Combining N-representability conditions on a budget: 8 electrons in 8 orbitals of acrylonitrile with its C3–N bond stretched to 2.00 Å

Acrylonitrile (C₃H₃N, SMILES C=CC#N, with its heavy atoms numbered from the left), with its C3–N bond stretched from 1.15 to 2.00 Å. It lies in the xy plane. Bond lengths in Å: C1–C2 1.33. We keep 8 electrons in 8 localized RHF/6-31G* orbitals, and freeze the other 20. Filled in the mean field: 1 = s(N), 2 = πz(C1–C2), 3 = p(N), 4 = πz(C3–N). Empty: 5 = πz*(C3–N), 6 = p(C3), 7 = πz*(C1–C2), 8 = σ*(C3–N).

H = Σ h_pq E_pq + ½ Σ (pq|rs)(E_pq E_rs − δ_qr E_ps), where E_pq = a_p†a_q + b_p†b_q, and a and b annihilate up and down electrons. Our bounds are for this finite model, defined by these rounded integrals, with h_pq = h_qp, (pq|rs) = (qp|rs) = (rs|pq) and all others zero. Repulsion integrals under 10 were replaced by their mean field. All energies are in millihartree.
h11 = −3789, h22 = −1922, h33 = −3268, h44 = −2566, h55 = −2837, h66 = −2228, h77 = −1564, h88 = −3235, h18 = 83, h24 = 84, h25 = −328, h27 = 158, h36 = 175, h45 = 491, h47 = −147, h57 = 7
(11|11) = 698, (11|22) = 160, (11|33) = 649, (11|44) = 367, (11|55) = 504, (11|66) = 257, (11|77) = 146, (11|88) = 630, (22|22) = 426, (22|33) = 162, (22|44) = 233, (22|55) = 218, (22|66) = 259, (22|77) = 439, (22|88) = 181, (33|33) = 658, (33|44) = 355, (33|55) = 470, (33|66) = 269, (33|77) = 151, (33|88) = 586, (44|44) = 396, (44|55) = 400, (44|66) = 410, (44|77) = 248, (44|88) = 395, (55|55) = 468, (55|66) = 364, (55|77) = 221, (55|88) = 493, (66|66) = 602, (66|77) = 289, (66|88) = 341, (77|77) = 480, (77|88) = 178, (88|88) = 659
(13|13) = 131, (14|14) = 42, (15|15) = 85, (18|18) = 114, (24|24) = 22, (25|25) = 37, (27|27) = 121, (34|34) = 12, (35|35) = 21, (36|36) = 22, (38|38) = 31, (45|45) = 154, (46|46) = 17, (47|47) = 28, (48|48) = 17, (56|56) = 12, (57|57) = 23, (58|58) = 27, (68|68) = 17
(11|18) = 22, (11|24) = −59, (11|25) = 98, (11|27) = −21, (11|36) = −76, (11|45) = −187, (11|47) = 43, (11|57) = −11, (22|18) = −14, (22|24) = 30, (22|25) = −60, (22|36) = 13, (22|45) = 42, (22|47) = −47, (33|18) = −12, (33|24) = −51, (33|25) = 87, (33|27) = −20, (33|36) = −74, (33|45) = −157, (33|47) = 42, (44|18) = −32, (44|25) = 43, (44|27) = −38, (44|45) = 26, (44|47) = 43, (44|57) = 35, (55|18) = −20, (55|24) = −24, (55|25) = 66, (55|27) = −23, (55|36) = −27, (55|45) = −63, (55|47) = 45, (55|57) = 16, (66|18) = −42, (66|24) = 31, (66|25) = 20, (66|27) = −42, (66|36) = 47, (66|45) = 122, (66|47) = 47, (66|57) = 59, (77|18) = −17, (77|24) = 38, (77|25) = −64, (77|27) = −12, (77|36) = 20, (77|45) = 63, (77|47) = −51, (88|18) = −32, (88|24) = −43, (88|25) = 85, (88|27) = −25, (88|36) = −50, (88|45) = −120, (88|47) = 51
(12|14) = −17, (12|15) = 24, (13|16) = −25, (13|38) = −13, (14|15) = −59, (18|45) = −13, (24|25) = −13, (24|27) = −29, (24|36) = 13, (24|45) = 43, (24|57) = 13, (25|27) = −17, (25|36) = −13, (25|45) = −36, (25|47) = 22, (27|57) = −36, (34|35) = −15, (36|45) = 47, (36|57) = 10, (45|57) = 34, (46|56) = 13, (47|57) = 11

What is the best lower bound on the energy E of the lowest singlet that we can find, if the conditions that we add to P, Q and G may cost 4000 in all? The variational 2-RDM (two-electron reduced density matrix) lower bound, or bootstrap, is a semidefinite program. Its unknowns are the one- and two-body moments (expectation values), and it minimizes ⟨H⟩ under conditions that the true state meets. The moments that it finds, the minimizer, need not be those of any state. They can be taken real, and averaged over spin rotations and the changes of orbitals' signs that leave H unchanged. We start with the sum rules ⟨N⟩ = 8, ⟨E_pq N⟩ = 8⟨E_pq⟩ and ⟨S²⟩ = 0, and with ⟨O†O⟩ ≥ 0 for every O that removes two electrons (the P condition), adds two (Q) or moves one (G).

For orbital 1, say, α1 = a1†a1, β1 = b1†b1, α1′ = 1 − α1, n1 = E11, m1 = 2 − n1, S1 is its spin, and z1, s1 and d1 project on zero, single and double occupation. A configuration lists the number of electrons in each orbital. The upper bound comes from a truncated configuration-interaction (CI) trial state, here multireference CISD (up to two electrons moved from 22220000, 22111100 or 22120100), at −13772.754. Its main configurations, with their weights rounded down, are 22220000 54.6%, 22111100 13.8%, 22120100 13.4%, 22202000 5.1%, 22211000 3.7%, 21211010 1.5%. We build several such states with the help of full CI, which is affordable here, and pick one with a small error. Full CI also guides the search, by showing how much is left to gain. Numbers are computed in floating point unless they are called proved. Proved bounds are rounded outwards. Unproved energies and gains can be off by 1 in their last digit, as we round them so that they add up. Working uses the printed numbers, an expectation value given without working uses the unrounded moments, and a 0 may be a small number rounded.

P, Q and G give −13806.455, which leaves a gap of 33.701. We show a few of the moments, rounded, in units of 10⁻⁴. We mostly pick ones that differ a lot from the trial state's, or that a test below depends on.
moment | meaning | trial state | minimizer
m3 | holes in p(N) | 3090 | 4092
n6 | electrons in p(C3) | 3054 | 4100
z1 | s(N) empty | 55 | 118
S1·S3 | spin correlation of s(N) and p(N) | 0 | 32
S1·S6 | spin correlation of s(N) and p(C3) | −1 | −41
E54 | an electron from πz(C3–N) to πz*(C3–N) | −3761 | −3600
E63 | an electron from p(N) to p(C3) | 4567 | 4273
Against the trial state, the minimizer changes the terms of H that move no electrons by +63.71. Among the others, it saves most on moving an electron from πz(C3–N) to πz*(C3–N) (−36.05), then an electron from p(N) to p(C3) (−12.74), then a pair from πz(C3–N) to πz*(C3–N) (−12.34).
With K = n5 + n6 + n7 + n8 electrons excited, ⟨K(K − 1)⟩/⟨K⟩ would be 1 for double excitations alone. It is 0.89 in the trial state and 1.21 in the minimizer, whose excitations come in larger bunches.

Erdahl's T1 condition is ⟨O†O + OO†⟩ ≥ 0 for any sum O of products of three annihilators. The three-body terms cancel. T2 is like T1, but for products of a creator followed by two annihilators. The negative eigenvalues of the whole T1 matrix, over spin orbitals, add up to −7200 in those units, with most weight on products of the orbitals 257 (7%), 356 (5%), 267 (5%) and 457 (5%). Those of T2 add up to −32426, led by 4†27 (2%), 3†36 (2%), 6†36 (2%) and 2†45 (2%).

To find the numbered tests, we scan thousands of simple inequalities at the minimizer, and pick a few that it breaks, favouring short ones with a large estimated gain.

(1) X = α1′ + β3′ − β1′ takes integer values, so X(X − 1) ≥ 0.
⟨½X(X − 1)⟩ = ⟨β1′ − α1′β1′ + α1′β3′ − β1′β3′⟩ = 120 − 118 + 30 − 51 = −19, which is impossible. The trial state gives 3.7.

(2) The spin of s(N) can't pair fully with p(C3) and πz*(C1–C2) at once. They have spin j ≤ 1, and its product with a spin ½ is at least −(j + 1)/2. So S1·(S6 + S7) ≥ −s1.
⟨s1 + S1·S6 + S1·S7⟩ = 4 + (−41) + (−5) = −42, which is impossible. The trial state gives 5.9.

(3) The spin of p(C3) can couple to s(N) only while that holds one electron, and S1·S6 is −¾ in a singlet and ¼ in a triplet. So S1·S6 ≥ −¾ s1.
⟨¾ s1 + S1·S6⟩ = ¾(4) + (−41) = −38, which is impossible. The trial state gives 4.2.

(4) W = S1·S7 − 2 S1·S3 vanishes unless s(N) has an unpaired electron. If only orbital 7 has one too, W ≥ −¾, and if only 3 has, W ≥ −½. If both have, W is −¼ in the quartet and ¼ ± ½√7 in the doublets. So, rounding down, W ≥ −(9/8) s1.
⟨(9/8) s1 + S1·S7 − 2 S1·S3⟩ = (9/8)(4) + (−5) − 2(32) = −64.5, which is impossible. The trial state gives 8.6.

T2′ extends T2 by letting each of its two squares add its own single annihilators, on any of the same orbitals, to O. Braces limit O to some orbitals. We can ask that a few orbitals have a positive reduced density matrix, with only the electron numbers and spins that the other orbitals can complete. Its higher moments are new unknowns, shared with any other condition on those orbitals. Three-positivity is ⟨O†O⟩ ≥ 0 for every O with terms of degree one and three, with the three-body moments as new unknowns.
A condition's cost is its number of Lagrange multipliers: one for an equation or inequality, and r(r + 1)/2 for each spin block with r rows, which makes 6304 for P, Q and G. Its least eigenvalue is that of its matrix at the current minimizer, in the moments' units, with a row for each distinct product of operators. Its gain is the rise in the bound when we add it and solve again. A density matrix has a row for each allowed state. Higher moments are chosen to make the least eigenvalue as large as possible, even where kept conditions share them.
These are the candidates, each tried on its own. Some come from the tests. The others are of types drawn at random, with any orbitals picked from many choices for a large estimated gain, at this minimizer or at the one with another candidate added.
condition | cost | least eigenvalue | gain
(a) (3) alone | 1 | – | 0.215
(b) density matrix of {1,6,7} | 105 | −1.6 | 0.215
(c) density matrices of {1,3,8}, {2,4,5}, {2,4,7} and {2,5,7} | 420 | −8.0 | 3.035
(d) T2′ on {1,3,8} | 606 | −59 | 0.713
(e) T1 on {3,4,5,6,7} | 875 | −149 | 0.630
(f) density matrix of {1,2,4,5} | 945 | −1.6 | 1.222
(g) three-positivity on {1,3,8} | 1094 | −38 | 0.925
(h) T2 on {3,4,5,6} | 2380 | −261 | 1.143

Do the gains add? We try some pairs.
conditions | cost | sum of their gains | gain together
(a) and (b) | 106 | 0.430 | 0.215
(a) and (g) | 1095 | 1.140 | 0.927
(a) and (h) | 2381 | 1.358 | 1.323
(b) and (e) | 980 | 0.845 | 0.812
(b) and (g) | 1199 | 1.140 | 0.928
(c) and (e) | 1295 | 3.665 | 3.708
(c) and (f) | 1365 | 4.257 | 4.164
(c) and (h) | 2800 | 4.178 | 4.516
(d) and (e) | 1481 | 1.343 | 1.299
(e) and (f) | 1820 | 1.852 | 1.936
(e) and (h) | 3255 | 1.773 | 1.269
(f) and (g) | 2039 | 2.147 | 2.493
Of these pairs, (e) and (h) overlap most, by 0.504. (f) and (g) help each other most, by 0.346.

These are all the combinations that fit the budget and leave no room for another candidate.
conditions | cost | sum of their gains | gain together
(a), (b), (c), (d), (e) and (f) | 2952 | 6.030 | 4.856
(a), (b), (c), (d), (e) and (g) | 3101 | 5.733 | 3.716
(a), (b), (c), (d), (f) and (g) | 3171 | 6.325 | 4.164
(a), (b), (c), (d) and (h) | 3512 | 5.321 | 4.516
(a), (b), (c), (e), (f) and (g) | 3440 | 6.242 | 4.856
(a), (b), (c), (e) and (h) | 3781 | 5.238 | 4.663
(a), (b), (c), (f) and (h) | 3851 | 5.830 | 5.667
(a), (b), (c), (g) and (h) | 4000 | 5.533 | 4.516
(a), (b), (d), (e), (f) and (g) | 3626 | 3.920 | 3.216
(a), (b), (d), (e) and (h) | 3967 | 2.916 | 1.953
(a), (c), (d), (e), (f) and (g) | 3941 | 6.740 | 4.853
(a), (d), (f) and (h) | 3932 | 3.293 | 3.835
We keep (a), (b), (c), (f) and (h). Adding up the separate gains would have chosen (a), (c), (d), (e), (f) and (g), and lost 0.814.

The gap is now 28.034. What is still wrong with the minimizer?
moment | meaning | trial state | minimizer
d8 | σ*(C3–N) doubly occupied | 71 | 169
m4 | holes in πz(C3–N) | 3330 | 4121
n6 | electrons in p(C3) | 3054 | 3853
m3n6 | holes in p(N) times electrons in p(C3) | 3102 | 3930
E54 | an electron from πz(C3–N) to πz*(C3–N) | −3761 | −3475
Against the trial state, the minimizer changes the terms of H that move no electrons by +44.52. Among the others, it saves most on moving an electron from πz(C3–N) to πz*(C3–N) (−21.21), then a pair from πz(C3–N) to πz*(C3–N) (−11.46), then a pair from πz(C1–C2) to πz*(C1–C2) (−8.96).
⟨K(K − 1)⟩/⟨K⟩ is 1.16, against 0.89 in the trial state.

The negative eigenvalues of T1 add up to −4460, led by 257 (6%), 267 (6%), 158 (5%) and 237 (5%). Those of T2 add up to −21340, led by 6†36 (2%), 5†45 (2%), 7†57 (2%) and 5†27 (2%).

(5) This tests the amplitude for moving an electron from πz*(C3–N) to πz*(C1–C2) with the T2 operators u = b5†a3a6, v = b7†a3a6 and w = b6†a3a7, writing (u,v) for ⟨u†v + vu†⟩.
(u,u) = ⟨α3β5′α6 + α3′β5α6′⟩ = ⟨α6 + α3′β5 − α3′α6 − β5α6⟩ = 1926 + 687 − 1840 − 750 = 23
(v,v) = ⟨α3α6β7′ + α3′α6′β7⟩ = ⟨α6 − α3′α6 + α3′β7 − α6β7⟩ = 1926 − 1840 + 75 − 76 = 85
(w,w) = ⟨α3β6′α7 + α3′β6α7′⟩ = ⟨α7 + α3′β6 − α3′α7 − β6α7⟩ = 485 + 125 − 75 − 76 = 459
(u,v) = ⟨b7†b5α3′ − b7†b5α6⟩ = 59 − (−53) = 112
(u,w) = ⟨−a7†b5†b6a6⟩ = −27
(v,w) = ⟨−a7†b7†b6a6⟩ = 11
For O = 8u − 6v + w, (O,O) = 64(23) + 36(85) + 459 − 96(112) + 16(−27) − 12(11) = −6325, which is impossible. The trial state gives 911.

(6) The spin of σ*(C3–N) can't pair fully with πz(C1–C2) and πz*(C1–C2) at once. They have spin j ≤ 1. So S8·(S2 + S7) ≥ −s8.
⟨s8 + S2·S8 + S7·S8⟩ = 22 + (−27) + (−28) = −33, which is impossible. The trial state gives 6.8.

Leaving out each addition in turn would lose 0.000, 0.000, 2.573, 1.151 and 1.503. So the density matrix of {1,6,7}, for one, could now be dropped. For comparison, P, Q and G would leave 27.148 with all of T1 at a cost of 15792, or 18.778 with all of T2′ at a cost of 164856.

For the conditions that we kept, the Lagrange multipliers write H as a constant plus terms with nonnegative expectation values (a sum-of-squares certificate, too long to print). Rounding them and the trial state, checking in exact arithmetic and rounding the result outwards proves −13800.789 ≤ E ≤ −13772.753.
Evaluating the certificate in the trial state shows where the remaining gap is, rounded so as to add up: 2.263 in P, 2.495 in Q, 19.182 in G, 1.473 in the density matrices of {1,3,8}, {2,4,5}, {2,4,7} and {2,5,7}, 0.208 in the density matrix of {1,2,4,5} and 2.413 in T2 on {3,4,5,6}. The other conditions have under 0.001 each. Full CI gives −13779.767, so 7.013 of the gap is the trial state's own error.